Density-matrix bounds for the 1,3-butadiene radical anion (H₂CCHCHCH₂⁻) as its C1–C2 and C3–C4 bonds stretch, (9e, 8o)

The model geometry is planar C2h, with these bond lengths in Å: C1–C2, C3–C4 1.39; C2–C3 1.39; C1–H1, C4–H6 1.08; C1–H2, C4–H5 1.08; C2–H3, C3–H4 1.09. Angles: C3–C2–C1 127°, H3–C2–C1 117°, H1–C1–C2 122°, H2–C1–C2 122°. Dihedrals: C4–C3–C2–C1 180°, C3–C2–C1–H1 180°. From there C1–C2 and C3–C4 are set to r = 1.2, 1.39, 1.7, 2, 2.4, 2.8 and 3.5 Å, the pieces moving rigidly. At each point H is the Coulomb Hamiltonian of 9 electrons in the 8 natural orbitals of a ²Au CASSCF/6-31G solution, with 11 inner orbitals (6 ag, 5 bu) kept full. The orbitals are instead those of ²Bu at 2.4, 2.8 and 3.5 Å. This finite model is defined by its integrals in double precision, and its lower bounds say nothing about the continuum.

Orbitals at 1.39 Å (C2h labels; main atomic weights):
1 (bu): σ(C1–C2, C3–C4); C2/C3 2p 38%, C1/C4 2p 36%
2 (ag): σ(C1–C2, C3–C4); C1/C4 2p 39%, C2/C3 2p 38%
3 (au): π(C–C); C2/C3 2p 73%, C1/C4 2p 27%
4 (bg): π(C1–C2, C3–C4); C1/C4 2p 73%, C2/C3 2p 26%
5 (au): π*(C1–C2, C3–C4); C1/C4 2p 70%, C2/C3 2p 26%
6 (bg): π*(C–C); C2/C3 2p 72%, C1/C4 2p 27%
7 (bu): σ*(C1–C2, C3–C4); C1/C4 2p 29%, C1/C4 2s 24%, C2/C3 2p 24%
8 (ag): σ*(C1–C2, C3–C4); C2/C3 2p 30%, C1/C4 2p 24%, C2/C3 2s 23%

E(r) is H's lowest doublet eigenvalue, in millihartree (mEh) from −154.773 hartree. The correlation energy will mean its depth below Φ, the high-spin determinant of these orbitals with most weight in that state. How do the lower bounds hold up along this path, and what do they prove about its shape?

Energy bounds are rounded outwards (lower ones down, upper ones up). The gaps and percentages that follow come from the printed numbers.

⟨H⟩ is linear in the one- and two-electron density matrices (the moments), so its minimum under conditions that every state obeys is a lower bound, here certified in interval arithmetic. The minimizing moments are called the optimum. With annihilators a, occupations n = a†a and their total N, ⟨B†B⟩ ≥ 0 for any linear combination B of monomials aa (D), a†a† (Q) or a†a (G). For aaa (T1) or a†aa (T2), the three-electron terms cancel in ⟨B†B + BB†⟩ ≥ 0. With S_z = S = 1/2, the sum rules are ⟨X(N↑ − 5)⟩ = ⟨X(N↓ − 4)⟩ = ⟨XS₊⟩ = 0 for X = 1 or a†a.

Full CI gives the trial state Ψ, which is numerically exact, so the gaps below are the lower bounds' own slack.
r | state | natural occupations | weight of Φ | correlation energy | E ≤
1.2 Å | ²Au | 1.99 1.99 1.98 1.97 1.01 0.04 0.01 0.01 | 0.96 | 57.8 | 45.137
1.39 Å | ²Au | 1.98 1.98 1.98 1.95 1.01 0.06 0.02 0.02 | 0.94 | 79.2 | −79.172
1.7 Å | ²Au | 1.96 1.96 1.95 1.92 1.02 0.10 0.05 0.04 | 0.88 | 119 | −9.422
2 Å | ²Au | 1.94 1.93 1.89 1.88 1.04 0.13 0.11 0.07 | 0.81 | 158 | 115.06
2.4 Å | ²Bu | 1.95 1.90 1.81 1.04 1.00 0.96 0.23 0.11 | 0.38 | 359 | 204.89
2.8 Å | ²Bu | 1.94 1.90 1.64 1.02 1.01 0.99 0.39 0.11 | 0.28 | 419 | 224.31
3.5 Å | ²Bu | 1.95 1.90 1.34 1.02 1.00 1.00 0.69 0.11 | 0.16 | 514 | 240.43
At 2.4 Å, 2.8 Å and 3.5 Å, Φ is a poor reference. It may lie well above the Hartree–Fock determinant, which would make the relative gaps there look smaller.

Lower bounds, with each gap as a share of the correlation energy:
r | DQ | DQG | DQG+T1 | DQG+T1+T2
1.2 Å | −91.6 (237%) | 39.08 (10%) | 44.100 (1.8%) | 45.054 (0.14%)
1.39 Å | −498 (529%) | −88.74 (12%) | −81.37 (2.8%) | −79.432 (0.33%)
1.7 Å | −1021 (850%) | −27.60 (15%) | −16.42 (5.9%) | −10.680 (1.1%)
2 Å | −1205 (835%) | 81.8 (21%) | 97.94 (11%) | 110.42 (2.9%)
2.4 Å | −1246 (404%) | 157.1 (13%) | 177.0 (7.8%) | 194.79 (2.8%)
2.8 Å | −1246 (351%) | 182.5 (10%) | 199.4 (5.9%) | 212.73 (2.8%)
3.5 Å | −1214 (283%) | 202.1 (7.5%) | 218.1 (4.3%) | 225.15 (3.0%)
mean seconds | 0.3 | 0.4 | 0.9 | 6.3

Next is the DQG optimum, uncertified. An eigenvalue is the least value of a condition's mean square over B with coefficients of norm 1 (– if above −10⁻⁵). At 2 Å, 2.4 Å, 2.8 Å and 3.5 Å another doublet is so close that the optimum may resemble a mixture of states.
r | DQG gap | largest difference from Ψ's occupations | T1 eigenvalue | T2 eigenvalue | gap closed by T1
1.2 Å | 6.057 | 0.0093 | −0.0054 | −0.0065 | 83%
1.39 Å | 9.568 | 0.017 | −0.010 | −0.012 | 77%
1.7 Å | 18.178 | 0.031 | −0.020 | −0.025 | 62%
2 Å | 33.26 | 0.091 | −0.031 | −0.041 | 49%
2.4 Å | 47.79 | 0.12 | −0.056 | −0.064 | 42%
2.8 Å | 41.81 | 0.076 | −0.080 | −0.078 | 40%
3.5 Å | 38.33 | 0.11 | −0.079 | −0.12 | 42%

At 1.39 Å, Ψ has the leading weights |22221000⟩ 0.939, |22211100⟩ 0.018, |22112100⟩ 0.0056 (digits are occupations of that point's natural orbitals, in order). The DQG optimum violates T2, for example on orbitals 3 [π(C–C)] and 5 [π*(C1–C2, C3–C4)]. Take B₁ = a†₅↑a₅↓a₃↓ and B₂ = a†₃↑a₅↓a₃↓ (braces are anticommutators).
rounded mean of | Ψ | DQG
{B₁†, B₁} = n₃↓(1−n₅↑)n₅↓ + (1−n₃↓)n₅↑(1−n₅↓) = n₅↑ − n₃↓n₅↑ + n₃↓n₅↓ − n₅↑n₅↓ | 0.019 | 0.015
{B₂†, B₂} = (1−n₃↑)n₃↓n₅↓ + n₃↑(1−n₃↓)(1−n₅↓) | 0.005 | −0.001
{B₁†, B₂} = −[n₃↓n₅↓ − (1−n₃↓)(1−n₅↓)]a†₃↑a₅↑ = (1 − n₃↓ − n₅↓)a†₃↑a₅↑ | −0.006 | −0.009
The last column's −0.001 for B₂ is already impossible, and the cross term makes it worse. For B = B₁ + 2B₂, ⟨B†B + BB†⟩ = 0.015 − 4×0.001 − 4×0.009 = −0.025, against 0.015 in Ψ. Alone, this 2×2 block gives E ≥ −88.56, closing 1.9% of the gap.

That optimum also violates T1, for example on orbitals 3 [π(C–C)], 4 [π(C1–C2, C3–C4)], 5 [π*(C1–C2, C3–C4)] and 6 [π*(C–C)]. Take B₁ = a₅↑a₄↓a₃↓ and B₂ = a₆↑a₅↓a₃↓.
rounded mean of | Ψ | DQG
{B₁†, B₁} = n₃↓n₄↓n₅↑ + (1−n₃↓)(1−n₄↓)(1−n₅↑) = 1 − n₃↓ − n₄↓ − n₅↑ + n₃↓n₄↓ + n₃↓n₅↑ + n₄↓n₅↑ | 0.954 | 0.954
{B₂†, B₂} = n₃↓n₅↓n₆↑ + (1−n₃↓)(1−n₅↓)(1−n₆↑) | 0.017 | 0.010
{B₁†, B₂} = [n₃↓ + (1−n₃↓)]a†₄↓a†₅↑a₆↑a₅↓ = a†₄↓a†₅↑a₆↑a₅↓ | 0.108 | 0.121
In the last column the cross term's size exceeds the Cauchy–Schwarz limit √(0.954×0.010) = 0.098. For B = B₁ − 6B₂, ⟨B†B + BB†⟩ = 0.954 + 36×0.010 − 12×0.121 = −0.138, against 0.270 in Ψ. Alone, this 2×2 block gives E ≥ −88.63, closing 1.1% of the gap.

At 2.4 Å, where the DQG gap is largest in mEh, Ψ has the leading weights |22221000⟩ 0.376, |22201200⟩ 0.341, |22112100⟩ 0.057. The DQG optimum violates T1, for example on orbitals 3 [σ(C1–C2, C3–C4)] and 5, 7 [σ*(C1–C2, C3–C4)]. For B = a₇↓a₅↑a₃↓, {B†, B} = n₃↓n₅↑n₇↓ + (1−n₃↓)(1−n₅↑)(1−n₇↓) = 1 − n₃↓ − n₅↑ − n₇↓ + n₃↓n₅↑ + n₃↓n₇↓ + n₅↑n₇↓ has the mean 0.050 in Ψ, but −0.030 in that optimum. Alone, this inequality gives E ≥ 157.3, closing 0.4% of the gap.

That optimum also violates T2, for example on orbitals 4 [nonbonding π] and 8 [π*(C2–C3)]. For B = a†₈↑a₈↓a₄↓, {B†, B} = n₄↓(1−n₈↑)n₈↓ + (1−n₄↓)n₈↑(1−n₈↓) = n₈↑ − n₄↓n₈↑ + n₄↓n₈↓ − n₈↑n₈↓ has the mean 0.018 in Ψ, but −0.011 in that optimum. Alone, this inequality gains next to nothing.

At 3.5 Å, Ψ has the leading weights |22212000⟩ 0.164, |22210200⟩ 0.164, |22121100⟩ 0.145. The DQG optimum violates T1, for example on orbitals 3 [σ(C1–C2, C3–C4)], 4 [nonbonding] and 7 [σ*(C1–C2, C3–C4)]. Take B₁ = a₇↑a₄↓a₃↓ and B₂ = a₇↓a₄↑a₃↓.
rounded mean of | Ψ | DQG
{B₁†, B₁} = n₃↓n₄↓n₇↑ + (1−n₃↓)(1−n₄↓)(1−n₇↑) = 1 − n₃↓ − n₄↓ − n₇↑ + n₃↓n₄↓ + n₃↓n₇↑ + n₄↓n₇↑ | 0.016 | 0.060
{B₂†, B₂} = n₃↓n₄↑n₇↓ + (1−n₃↓)(1−n₄↑)(1−n₇↓) | 0.084 | 0.012
{B₁†, B₂} = [n₃↓ + (1−n₃↓)]a†₄↓a†₇↑a₇↓a₄↑ = a†₄↓a†₇↑a₇↓a₄↑ | −0.027 | −0.075
In the last column the cross term's size exceeds the Cauchy–Schwarz limit √(0.060×0.012) = 0.027. For B = B₁ + B₂, ⟨B†B + BB†⟩ = 0.060 + 0.012 − 2×0.075 = −0.078, against 0.046 in Ψ. Alone, this 2×2 block gains next to nothing.

One point's lower bound and another's upper bound enclose E(3.5 Å) − E(1.39 Å), which the trial energies put at 319.602.
conditions | at least | at most | width over that
DQG | 202.1 − (−79.172) = 281.272 | 240.43 − (−88.74) = 329.17 | 15%
DQG+T1 | 218.1 − (−79.172) = 297.272 | 240.43 − (−81.37) = 321.8 | 7.7%
DQG+T1+T2 | 225.15 − (−79.172) = 304.322 | 240.43 − (−79.432) = 319.862 | 4.9%
DQG proves that 1.39 Å is the lowest of these points in this orbital space, whereas DQ cannot rule out 1.2 Å, 1.7 Å, 2 Å, 2.4 Å, 2.8 Å or 3.5 Å.